Kambe's coupling scheme for a Heisenberg magnet on a graph of seven sites and seven bonds

Site i has spin sᵢ and spin vector Sᵢ (ħ = 1). Find the lowest eigenvalue E₀, and the fields h at which the magnetization jumps when −hΣᵢ Sᵢᶻ is added, for
  (a) H = S₁·S₇ + S₂·S₇ + S₃·S₇ + 4S₄·S₅ + S₄·S₇ + S₅·S₇ + S₆·S₇, with all spins 1/2
  (b) H = S₁·S₇ + S₂·S₇ + S₃·S₇ + S₄·S₅ + S₄·S₇ + S₅·S₇ + S₆·S₇, with all spins 1/2
  (c) H = S₁·S₇ + S₂·S₇ + S₃·S₇ + 2S₄·S₅ + S₄·S₇ + S₅·S₇ + S₆·S₇, with all spins 1/2
  (d) H = 3S₁·S₇ + 3S₂·S₇ + 3S₃·S₇ + 5S₄·S₅ + 3S₄·S₇ + 3S₅·S₇ + 3S₆·S₇, with all spins 1/2

(a) Let A = S₂ + S₃, B = S₁ + A, C = S₄ + S₅, D = B + C, F = D + S₆, S = F + S₇. Then
  H = 4S₄·S₅ + F·S₇ = 2C² − (1/2)F² + (1/2)S² − 27/8.
These squares commute, a group of spin p has the square p(p + 1), and only the triangle rule ties their spins. For each spin of each group, keep the least sum of the terms within it, with the spins of its two parts that reach it:
  For A, spin 0 gives 0; 1 gives 0
  For B, spin 1/2 from (1/2, 0) gives 0; 3/2 from (1/2, 1) gives 0
  For C, spin 0 gives 0; 1 gives 4
  For D, spin 1/2 from (1/2, 0) gives 0; 3/2 from (3/2, 0) gives 0; 5/2 from (3/2, 1) gives 4
  For F, spin 0 from (1/2, 1/2) gives 0; 1 from (1/2, 1/2) gives −1; 2 from (3/2, 1/2) gives −3; 3 from (5/2, 1/2) gives 4 − 6 = −2
  For S, spin 1/2 from (1, 1/2) gives −1 + 3/8 = −5/8; 3/2 from (2, 1/2) gives −3 + 15/8 = −9/8; 5/2 from (2, 1/2) gives −3 + 35/8 = 11/8; 7/2 from (3, 1/2) gives −2 + 63/8 = 47/8

So E₀ = −9/8 − 27/8 = −9/2, at total spin 3/2. Minimizing each square separately would give −9, 100% too low. The slopes of the lower convex hull of the last line are the fields: the magnetization jumps to 5/2 at h = 5/2 and to 7/2 at h = 9/2.

(b) With the same groups,
  H = S₄·S₅ + F·S₇ = (1/2)C² − (1/2)F² + (1/2)S² − 9/8.
The least partial sums are
  For A, spin 0 gives 0; 1 gives 0
  For B, spin 1/2 from (1/2, 0) gives 0; 3/2 from (1/2, 1) gives 0
  For C, spin 0 gives 0; 1 gives 1
  For D, spin 1/2 from (1/2, 0) gives 0; 3/2 from (3/2, 0) gives 0; 5/2 from (3/2, 1) gives 1
  For F, spin 0 from (1/2, 1/2) gives 0; 1 from (1/2, 1/2) gives −1; 2 from (3/2, 1/2) gives −3; 3 from (5/2, 1/2) gives 1 − 6 = −5
  For S, spin 1/2 from (1, 1/2) gives −1 + 3/8 = −5/8; 3/2 from (2, 1/2) gives −3 + 15/8 = −9/8; 5/2 from (3, 1/2) gives −5 + 35/8 = −5/8; 7/2 from (3, 1/2) gives −5 + 63/8 = 23/8

So E₀ = −9/8 − 9/8 = −9/4, at total spin 3/2. Minimizing each square separately would give −27/4, 200% too low. The magnetization jumps to 5/2 at h = 1/2 and to 7/2 at h = 7/2.

(c) With the same groups,
  H = 2S₄·S₅ + F·S₇ = C² − (1/2)F² + (1/2)S² − 15/8.
The least partial sums are
  For A, spin 0 gives 0; 1 gives 0
  For B, spin 1/2 from (1/2, 0) gives 0; 3/2 from (1/2, 1) gives 0
  For C, spin 0 gives 0; 1 gives 2
  For D, spin 1/2 from (1/2, 0) gives 0; 3/2 from (3/2, 0) gives 0; 5/2 from (3/2, 1) gives 2
  For F, spin 0 from (1/2, 1/2) gives 0; 1 from (1/2, 1/2) gives −1; 2 from (3/2, 1/2) gives −3; 3 from (5/2, 1/2) gives 2 − 6 = −4
  For S, spin 1/2 from (1, 1/2) gives −1 + 3/8 = −5/8; 3/2 from (2, 1/2) gives −3 + 15/8 = −9/8; 5/2 from (3, 1/2) gives −4 + 35/8 = 3/8; 7/2 from (3, 1/2) gives −4 + 63/8 = 31/8

So E₀ = −9/8 − 15/8 = −3, at total spin 3/2. Minimizing each square separately would give −15/2, 150% too low. The magnetization jumps to 5/2 at h = 3/2 and to 7/2 at h = 7/2.

(d) With the same groups,
  H = 5S₄·S₅ + 3F·S₇ = (5/2)C² − (3/2)F² + (3/2)S² − 39/8.
The least partial sums are
  For A, spin 0 gives 0; 1 gives 0
  For B, spin 1/2 from (1/2, 0) gives 0; 3/2 from (1/2, 1) gives 0
  For C, spin 0 gives 0; 1 gives 5
  For D, spin 1/2 from (1/2, 0) gives 0; 3/2 from (3/2, 0) gives 0; 5/2 from (3/2, 1) gives 5
  For F, spin 0 from (1/2, 1/2) gives 0; 1 from (1/2, 1/2) gives −3; 2 from (3/2, 1/2) gives −9; 3 from (5/2, 1/2) gives 5 − 18 = −13
  For S, spin 1/2 from (1, 1/2) gives −3 + 9/8 = −15/8; 3/2 from (2, 1/2) gives −9 + 45/8 = −27/8; 5/2 from (3, 1/2) gives −13 + 105/8 = 1/8; 7/2 from (3, 1/2) gives −13 + 189/8 = 85/8

So E₀ = −27/8 − 39/8 = −33/4, at total spin 3/2. Minimizing each square separately would give −87/4, 164% too low. The magnetization jumps to 5/2 at h = 7/2 and to 7/2 at h = 21/2.